Barta's bound for the XY model on a polyhedron of 4 triangles and 10 quadrilaterals

For 14 spins 1/2, H = Σ (−SᵢˣSⱼˣ − SᵢʸSⱼʸ) over 26 bonds: the path 1–2–…–14, 1–4, 1–7, 2–13, 3–11, 3–12, 4–6, 5–9, 5–11, 6–8, 7–13, 8–14, 10–14, 12–14. Bound the lowest energy E with total Sᶻ = 0, and the step from E to the lowest energy with Sᶻ = 1.

Bounds are rounded outwards (lower ones down, upper ones up) unless marked “about”, and the stars' minima are rounded down. Errors and the step's range come from the printed bounds.

Every exchange element is −1/2, though the graph has odd loops, so E ≥ min Hψ/ψ for any ψ > 0 on the 3432 configurations with 7 spins down. If a counts antiparallel bonds, ψ = 1 has Hψ/ψ = −0.5a. As a is at most 22 and averages 26×2×7×7/(14×13) = 14, −11 ≤ E ≤ −7.000.

Take ψ = tᵃ with t = 1.1. Exchanging an antiparallel bond's spins adds −½t^(the change in a) to the diagonal energy. The worst configuration at each a:
a | configurations | down spins of the worst | Hψ/ψ
22 | 6 | {2,4,5,7,8,10,12} | −½(4t⁻² + 8t⁻³ + 10t⁻⁴) ≥ −8.074
20 | 32 | {1,3,5,7,8,10,12} | −½(t² + 3 + 2t⁻¹ + 4t⁻² + 2t⁻³ + 5t⁻⁴ + 2t⁻⁵ + t⁻⁶) ≥ −8.029
19 | 48 | {1,2,5,6,8,10,12} | −½(2t + 2 + 2t⁻¹ + 6t⁻² + 4t⁻³ + 3t⁻⁴) ≥ −8.016
18 | 140 | {2,4,6,8,10,11,13} | −½(6 + 4t⁻¹ + 8t⁻²) ≥ −8.124
17 | 224 | {1,3,6,7,9,10,12} | −½(t² + 2t + 5 + 4t⁻¹ + 5t⁻²) ≥ −8.090
16 | 424 | {3,4,6,7,9,10,13} | −½(4t + 8 + 4t⁻¹) ≥ −8.019
15 | 544 | {1,3,4,7,9,10,12} | −½(3t² + 4t + 6 + t⁻¹ + t⁻²) ≥ −7.883
14 | 592 | {2,3,6,7,8,10,11} | −½(8t² + 4t + 2) ≥ −8.040
13 | 576 | {1,2,3,7,8,9,11} | −½(t⁴ + 2t³ + 5t² + t + 3 + t⁻¹) ≥ −7.593
12 | 384 | {1,2,3,4,8,9,10} | −½(t⁵ + t⁴ + 2t³ + 3t² + 2t + 3) ≥ −7.284
11 | 224 | {2…6,9,10} | −½(2t⁴ + 4t³ + 2t² + 2 + t⁻¹) ≥ −6.791
10 | 140 | {2…6,8,9} | −½(5t⁴ + 2t³ + 2t² + 1) ≥ −6.702
9 | 64 | {1…5,9,11} | −½(2t⁵ + 3t⁴ + t³ + t² + t + 1) ≥ −6.128
8 | 32 | {1,2,3,4,6,7,8} | −½(6t⁴ + 2t³) ≥ −5.724
6 | 2 | {1,4…9} | −½(4t⁶ + 2t⁴) ≥ −5.008
So E ≥ −8.124. Raising t worsens the row a = 14, and lowering it a = 18. Numerically, those values of a hold 15% and 11% of the true state's weight.

For comparison, a star of d bonds with Sᶻ = m has its lowest level at −Δ/4 − ½√((d+1)²/4 + (Δ² − 1)m²) if |m| ≤ (d − 1)/2, where Δ = 0 is the zz coupling. Its polarized states, at Δd/4, lie higher. H is half the sum of the stars of 3 and 4 bonds around every site, with the minima −4/4 and −½√(2.5² − 1×0.5²), so E ≥ ½(−4×1 − 10×1.225) = −8.125.

The eigenvector certifies −7.42904 ≤ E ≤ −7.42903. Barta's and Rayleigh's bounds, each optimized, with parameters counted after symmetry and errors relative to that upper end:
  tᵃ (1 parameter): −8.090 (8.9%) and −7.380 (0.66%)
  a factor per bond (5 parameters): −8.066 (8.6%) and −7.386 (0.58%)
  + pairs at distance 2 (12 parameters): −7.646 (2.9%) and −7.4245 (0.061%)
  + all pairs (16 parameters): −7.569 (1.9%) and −7.4266 (0.033%)
Rayleigh's best t is about 1.147, and at its unrounded value Barta's bound is about −8.6.

With 6 spins down, such functions give [−7.41, −7.265]. So by them alone the step lies between −7.41 + 7.4266 = 0.0166 and −7.265 + 7.569 = 0.304. That sector's eigenvector certifies [−7.26727, −7.26726], and the two eigenvectors narrow the difference to [0.16176, 0.16178].